Replacing the long-range repulsion in a C₁₂H₁₂ hydrocarbon with one square by a short-range lower bound

The molecule is C₁₂H₁₂, with the SMILES C=CC=CC1=CC(C(=C)C=C)=C1. Its 12 carbons, numbered in that order, have one π orbital each, and the 12 bonds are 1–2–…–9, 10–11, 5–12, 7–12 and 8–10. The Hamiltonian is H = −Σ tᵢⱼhᵢⱼ + U Σ nᵢ↑nᵢ↓ + Σ Vᵢⱼ(nᵢ − 1)(nⱼ − 1), where hᵢⱼ = Σσ (c†ᵢσ cⱼσ + h.c.) hops along a bond. The hopping tᵢⱼ is 2.6 eV on 1–2, 3–4, 8–9 and 10–11, 2.2 eV on 2–3, 4–5, 7–8 and 8–10, and 2.4 eV on the other bonds, with U = 11.13 eV. The geometry is idealized as flat, with bonds of 1.4 Å, regular rings, radial bonds from the rings and 120° angles in the chains; 1–2–3–4, 2–3–4–5, 3–4–5–12, 6–7–8–10 and 7–8–10–11 are trans. The last sum has each pair of atoms once. At r Å apart, Vᵢⱼ is the Mataga–Nishimoto form U/(1 + Ur/14.4) rounded to 0.01 eV, which at the shortest distances gives 5.35 eV at 1.40 Å, 4.40 eV at 1.98 Å and 3.87 eV at 2.425 Å.

E₀ is the lowest energy of this finite Pariser–Parr–Pople model with 12 π electrons. How much of the repulsion can a short-range model keep, while staying below it as an operator?

Bounds are rounded outwards (lower ones down, upper ones up), and the uniform repulsion W is rounded down. Errors come from the printed numbers.

Up to one-body terms the repulsion is ½Σᵢⱼ Vᵢⱼnᵢnⱼ, with Vᵢᵢ = U. Some of its rows are:
atom 1: 11.13, 5.35, 3.87, 2.88, 2.34, 2.16, 1.82, 1.56, 1.49, 1.39, 1.24, 1.92
atom 2: 5.35, 11.13, 5.35, 3.87, 2.88, 2.49, 2.09, 1.74, 1.62, 1.56, 1.36, 2.29
atom 3: 3.87, 5.35, 11.13, 5.35, 3.87, 3.28, 2.59, 2.09, 1.93, 1.82, 1.56, 2.83
atom 4: 2.88, 3.87, 5.35, 11.13, 5.35, 3.71, 3.08, 2.37, 2.09, 2.09, 1.74, 3.71
atom 5: 2.34, 2.88, 3.87, 5.35, 11.13, 5.35, 4.40, 3.08, 2.59, 2.59, 2.09, 5.35
atom 6: 2.16, 2.49, 3.28, 3.71, 5.35, 11.13, 5.35, 3.71, 3.28, 2.83, 2.29, 4.40

Put xᵢ = nᵢ − 1, so that Σxᵢ = 0; all eigenvalues below are on such neutral vectors. If V − W is positive semidefinite on them, dropping ½x·(V − W)x can only lower the energy. This is Onsager's argument, and it leaves the repulsion W and a one-body potential. The simpler model's ground state, tried in the full H, also gives an upper bound. A uniform on-site W can be as large as V's least eigenvalue, 4.526 eV, whose charge pattern is (0.01, −0.03, 0.11, −0.19, 0.39, −0.35, 0.52, −0.45, 0.18, 0.23, −0.08, −0.34). With W = 4.52 eV, the dropped term's mean in H's numerical ground state is spread over V's eigenvectors as follows.

eigenvalue v | ⟨x²⟩ along it | ½(v − 4.52)⟨x²⟩
4.526 | 0.4620 | 0.001
4.828 | 0.4809 | 0.074
5.115 | 0.4717 | 0.140
5.406 | 0.4123 | 0.183
5.949 | 0.4207 | 0.301
6.530 | 0.3095 | 0.311
6.778 | 0.2973 | 0.336
8.010 | 0.1449 | 0.253
8.902 | 0.1165 | 0.255
13.063 | 0.0573 | 0.245
18.495 | 0.0245 | 0.171

A small semidefinite program then chooses, for each of three ranges, a W that is positive semidefinite on neutral vectors and makes that mean nearly least, and V − W ⪰ 0 is checked exactly after rounding. The longest-ranged W is not shown. The table has each entry where some W isn't 0.

atom or pair | V | W on-site | W up to one bond
1 | 11.13 | 7.28 | 7.54
2 | 11.13 | 3.78 | 6.08
3 | 11.13 | 5.22 | 5.62
4 | 11.13 | 4.99 | 6.07
5 | 11.13 | 3.90 | 5.77
6 | 11.13 | 4.34 | 6.44
7 | 11.13 | 4.55 | 5.33
8 | 11.13 | 3.36 | 5.67
9 | 11.13 | 6.62 | 6.60
10 | 11.13 | 4.83 | 6.95
11 | 11.13 | 5.61 | 7.78
12 | 11.13 | 5.04 | 5.74
1–2 | 5.35 | 0 | 1.20
2–3 | 5.35 | 0 | 0.45
3–4 | 5.35 | 0 | 0.51
4–5 | 5.35 | 0 | 0.79
5–6 | 5.35 | 0 | 0.65
5–12 | 5.35 | 0 | 0.45
6–7 | 5.35 | 0 | 0.69
7–8 | 5.35 | 0 | 0.49
7–12 | 5.35 | 0 | 0.34
8–9 | 5.35 | 0 | 0.57
8–10 | 5.35 | 0 | 0.80
10–11 | 5.35 | 0 | 1.76

Each interacting model's energy is certified by Barta's inequality in Lieb's cone of spin-reflection-positive states, in about 16 s. The best determinant found, which breaks spin symmetry with |n↑ − n↓| up to 0.72, gives −18.852 eV, which is 2.482 eV above the last row's upper bound. Errors are measured from that bound, as shares of this correlation energy.

W | largest eigenvalue of V − W | dropped term's mean in H's state | Σ⟨nᵢ↑nᵢ↓⟩ in the simpler model | E₀ ≥ | E₀ ≤ | lower bound's error
none (Hartree) | 18.50 | 9.496 | degenerate | −34.517 | – | 531%
uniform on-site | 13.98 | 2.270 | 1.89 | −23.901 | −20.968 | 103%
on-site | 13.53 | 1.649 | 1.80 | −23.213 | −21.042 | 76%
up to one bond | 10.76 | 0.700 | 1.69 | −22.093 | −21.265 | 31%
up to two bonds | 7.99 | 0.364 | 1.64 | −21.714 | −21.317 | 15%
all of V | 0.00 | 0.000 | 1.60 | −21.335 | −21.334 | –

Cutting V off in the fluctuations x, while keeping the one-body potential, isn't safe. Taking U alone or U and the bonds' Vᵢⱼ as W leaves least eigenvalues of −6.60 and −8.08 eV in V − W, and gives energies of about −14.916 and −21.555 eV, the first of which is above E₀.